A particle in a dodecomino with two partitions

· A B C ·
· D E F G
· H I · ·
J K L · ·

A to L are unit squares. Walls of zero thickness stand between A and B and between D and H. Bound the lowest eigenvalue λ of the continuum −∇² in the lettered region, with ψ = 0 on its walls. How is the kinetic energy shared between the directions?

Bounds, including the ranges in percent, are rounded outwards (lower ones down, upper ones up). Gaps and those ranges come from the printed bounds.

Enlarging the region lowers λ, so the enclosing 5×4 box gives λ ≥ π²(1/25 + 1/16) ≥ 1.011. Rounding it into a disc of the same area 12 also lowers it (Faber–Krahn), so λ ≥ 2.4048²π/12 ≥ 1.514. Along a wall-to-wall chord of length ℓ, the kinetic energy is at least π²/ℓ² per unit probability. Summed over the axis-parallel chords through a point, 1/ℓ² is 1/16 + 1/16 = 1/8 in E; 1/16 + 1/9 = 25/144 in L; 1/16 + 1/4 = 5/16 in B, D, F and I; 1/9 + 1/4 = 13/36 in K; 1/4 + 1/4 = 1/2 in C and H; 1/16 + 1 = 17/16 in G; and no less in A and J. So λ ≥ π²/8 ≥ 1.233.

The inscribed 2×2 rectangle BCEF gives λ ≤ π²/2 ≤ 4.935. A better trial state mixes the normalized ground states of four rectangles, each extended by zero: u₁ on BCEF (2×2, level 4.935), u₂ on HIKL (2×2, level 4.935), u₃ on BEIL (1×4, level 10.49) and u₄ on DEFG (4×1, level 10.49). Where they overlap, (∫uᵢuⱼ, ∫∇uᵢ·∇uⱼ) is (0.360, 1.12) for u₁u₃ and u₂u₃; (0.509, 1.58) for u₁u₄; (0.335, 0.415) for u₃u₄. These are rounded to the safe side, and ψ = 5u₁ + 2u₂ + u₃ + u₄ has ∫ψ² ≥ 41.8 and ∫|∇ψ|² ≤ 196.405, so λ ≤ 4.699.

Hersch's method gives each shared edge its own number p, and adds p∫ψ² over that edge to the energy on one side and −p∫ψ² on the other, which changes nothing in total. Each square then separates into intervals with these Robin coefficients at their ends (∞ at walls), and λ is at least the lowest square's level. The table gives each interval's two coefficients and its ground state, with rounded constants and coordinates measured within the square, and adds up the exact levels, each rounded down.

square | x ends: ground state | y ends: ground state | level ≥
A | (∞, ∞): sin(πx) | (−2.6, ∞): sinh(2.57(1−y)) | 9.86 − 6.61 = 3.25
B | (∞, 0.1): sin(1.63x) | (−0.8, ∞): sin(0.759(1−y)) | 2.66 + 0.57 = 3.23
C | (−0.1, ∞): sin(1.50(1−x)) | (−0.6, ∞): sin(1.05(1−y)) | 2.26 + 1.10 = 3.36
D | (∞, −1.7): sinh(1.55x) | (∞, 2.6): sin(2.40y) | −2.42 + 5.74 = 3.32
E | (1.7, 0.8): cos(1.40x − 0.88) | (0.7, 0.8): cos(1.15y − 0.55) | 1.96 + 1.32 = 3.28
F | (−0.8, 2.6): sinh(0.419(1−x) + 0.16) | (∞, 0.6): sin(1.88y) | −0.18 + 3.53 = 3.35
G | (−2.6, ∞): sinh(2.57(1−x)) | (∞, ∞): sin(πy) | −6.61 + 9.86 = 3.25
H | (∞, −0.9): sin(0.542x) | (0.3, ∞): sin(1.74(1−y)) | 0.29 + 3.03 = 3.32
I | (0.9, ∞): sin(1.99(1−x)) | (0.5, −0.7): cosh(0.767y + 0.78) | 3.97 − 0.59 = 3.38
J | (∞, −2.6): sinh(2.57x) | (∞, ∞): sin(πy) | −6.61 + 9.86 = 3.25
K | (2.6, 0.2): sin(1.27x + 0.45) | (∞, −0.3): sin(1.35y) | 1.61 + 1.82 = 3.43
L | (−0.2, ∞): sin(1.43(1−x)) | (∞, −0.5): sin(1.17y) | 2.05 + 1.35 = 3.40

Hence λ ≥ 3.23, set by B. Subdividing tightens this. Each row below uses the optimal p on its grid for the lower bound, and Rayleigh–Ritz with piecewise biquadratic functions for the upper one. Graded parts grow as 1:3:5:… from both ends.

parts per side | numbers p | functions | lower | upper | gap/upper | time
1 | 13 | 27 | 3.33 | 4.12 | 19% | 7 ms
2 equal | 74 | 149 | 3.58 | 4.04 | 11% | 20 ms
4 equal | 340 | 681 | 3.75 | 4.00 | 6.3% | 30 ms
8 equal | 1448 | 2897 | 3.85 | 3.98 | 3.3% | 0.1 s
8 graded | 1448 | 2897 | 3.904 | 3.957 | 1.3% | 0.1 s
16 graded | 5968 | 11937 | 3.936 | 3.953 | 0.43% | 0.7 s

The certificate's 3.23 closes 70% of the gap between Faber–Krahn's 1.514 and the upper bound 3.953.

Let T be the ground state's kinetic energy along the x axis. Multiplying that term by t is the same as dividing lengths along the axis by √t, and the new level is at most 3.953 + (t − 1)T.

t | lower | upper | hence
0.25 | 2.017 | 2.033 | T ≤ 2.59
0.64 | 3.149 | 3.172 | T ≤ 2.24
0.81 | 3.534 | 3.559 | T ≤ 2.21
1.21 | 4.327 | 4.356 | T ≥ 1.78
1.44 | 4.734 | 4.765 | T ≥ 1.77
4 | 8.103 | 8.153 | T ≥ 1.38

With 3.936 ≤ λ ≤ 3.953, T is 45% to 57% of λ along x (the best trial state has 50.5%).